Bosons with frustrated hopping on the triangular bilayer at filling 1/2

Each site of the infinite triangular bilayer (one layer directly above the other) holds any number of bosons, n = b†b. A site has 6 in-plane bonds and 1 interlayer bond.
H = Σ_in-plane K_ij + ¼ Σ_interlayer K_ij + Σ u_i, with K_ij = b_i†b_j + h.c. and u = 6n(n − 1).
Bound e, the lowest energy per site at mean density ⟨n⟩ = 1/2.

Bounds and percentage ranges are rounded outwards (lower ends down, upper ends up). Gaps and other percentages come from the printed numbers.

Anderson's bound writes H as a sum of overlapping cluster Hamiltonians h, each at least its lowest level. A chemical potential handles the density: replacing u by v = u + 2n shifts e by 1. Each h conserves N = Σ n, so small N can be diagonalized (levels at or near the minimum are rounded down, to certified floors). For the tail of large N, h is bounded by a sum of one-site floors, since ±K_ij ≤ n_i + n_j.
An in-plane bond has h = K₁₂ + 0.16(v₁ + v₂). On |0, 2⟩, |1, 1⟩, |2, 0⟩ it is [2.56, √2, 0; √2, 0.64, √2; 0, √2, 2.56]. For N = 0…2 the lowest levels are 0, −0.6801, −0.618. For whole n the floor is 0.96n² − 1.64n ≥ n − 1.68 on each end, so h ≥ N − 3.36, which is at least −0.36 from N = 3 on.
An interlayer bond has 1/4 times the h of an in-plane bond.
So e ≥ −1 + 3 × (−0.6801) + 1/2 × (−0.1701) ≥ −3.126.

Trial states bound e from above. The best Gutzwiller product of one-site states that was found has probabilities P(0), P(1), … ≈ 0.517, 0.467, 0.016, <0.001, … with |⟨b⟩| = 0.62; its phases are optimized over a 6-site cell. From its unrounded amplitudes, on-site energy 0.203 and hopping −1.24 give e ≤ −1.037. Products of clusters of 2 sites, holding 1/6 of the in-plane bonds, give −1.044. Those of 3 sites, holding 1/3 of the in-plane bonds, give −1.052. Those of 4 sites, holding 1/3 of the in-plane bonds and 1/3 of the interlayer bonds, give −1.053.

In the table, a cluster's bonds first have equal weights within a class, each with its share of its ends. Then each u, n and bond gets its own weight. The chemical potential is optimized for every entry. Sectors up to the listed N (lower for a row's smaller clusters) are certified one by one. Gaps from the reweighted bounds to −1.053 are relative to T = 1.25, the size of the hopping energy in the cluster product.
clusters | sites | N ≤ | states in the largest sector | e ≥ (equal) | e ≥ (reweighted) | gap | seconds
bonds | 2, 2 | 24 | 25 | −3.126 | −3.126 | 166% | 0.4
pairs of adjacent bonds of one class + interlayer bonds | 3, 2 | 5 | 21 | −2.719 | −2.708 | 132% | 0.1
triangles + interlayer bonds | 3, 2 | 5 | 21 | −1.325 | −1.312 | 21% | 0.09
two triangles on one bond + interlayer bonds | 4, 2 | 6 | 84 | −1.741 | −1.305 | 20% | 0.2

Once averaged over the lattice's symmetries, a state has the same ⟨n⟩, ⟨u⟩ and ⟨K⟩ throughout each class, and reweighting exploits that. The optimum of the equally weighted two triangles on one bond + interlayer bonds has these uncertified averages:
part | averages | its best share of the class's u or K
α: 2 sites of degree 2 | ⟨n⟩ = 0.59, ⟨u⟩ = 0.28 | 0.30
β: 2 sites of degree 3 | ⟨n⟩ = 0.41, ⟨u⟩ = 0.02 | 0.70
4 in-plane bonds α–β | ⟨K⟩ = −0.85 | 0.67
1 in-plane bond β–β | ⟨K⟩ = 0.56 | 0.33
γ: 2 sites of degree 1 | ⟨n⟩ = 0.93, ⟨u⟩ = 1.46 | <0.01
1 interlayer bond γ–γ | ⟨K⟩ = −1.69 | 1.00
After reweighting, ⟨u⟩ = 0.000001 to 0.12 on sites, ⟨K⟩ = −0.43 on in-plane bonds and ⟨K⟩ = −1.00 on interlayer bonds. Leaving the weights of n, of u or of the bonds unoptimized gives −1.316, −1.314 or −1.666. With all weights free, also making equivalent sites agree on every P(n) up to n = 4 adds nothing visible. Thus −1.305 ≤ e ≤ −1.053, and the Gutzwiller bound is too high by 1.2% to 22% of T.

With the hopping scaled by s, using reweighted two triangles on one bond + interlayer bonds:
s | e ≥ | Gutzwiller e ≤ | its largest |⟨b⟩|
1/4 | −0.296 | −0.217 | 0.53
1/2 | −0.616 | −0.463 | 0.57
3/4 | −0.954 | −0.738 | 0.59
5/4 | −1.667 | −1.356 | 0.64
3/2 | −2.036 | −1.691 | 0.65
2 | −2.792 | −2.395 | 0.67
As e is concave in s, the true hopping energy at s = 1 is at least (−2.792 + 1.053)/1 = −1.739 and at most (−1.053 + 0.296)/0.75 < −1.009.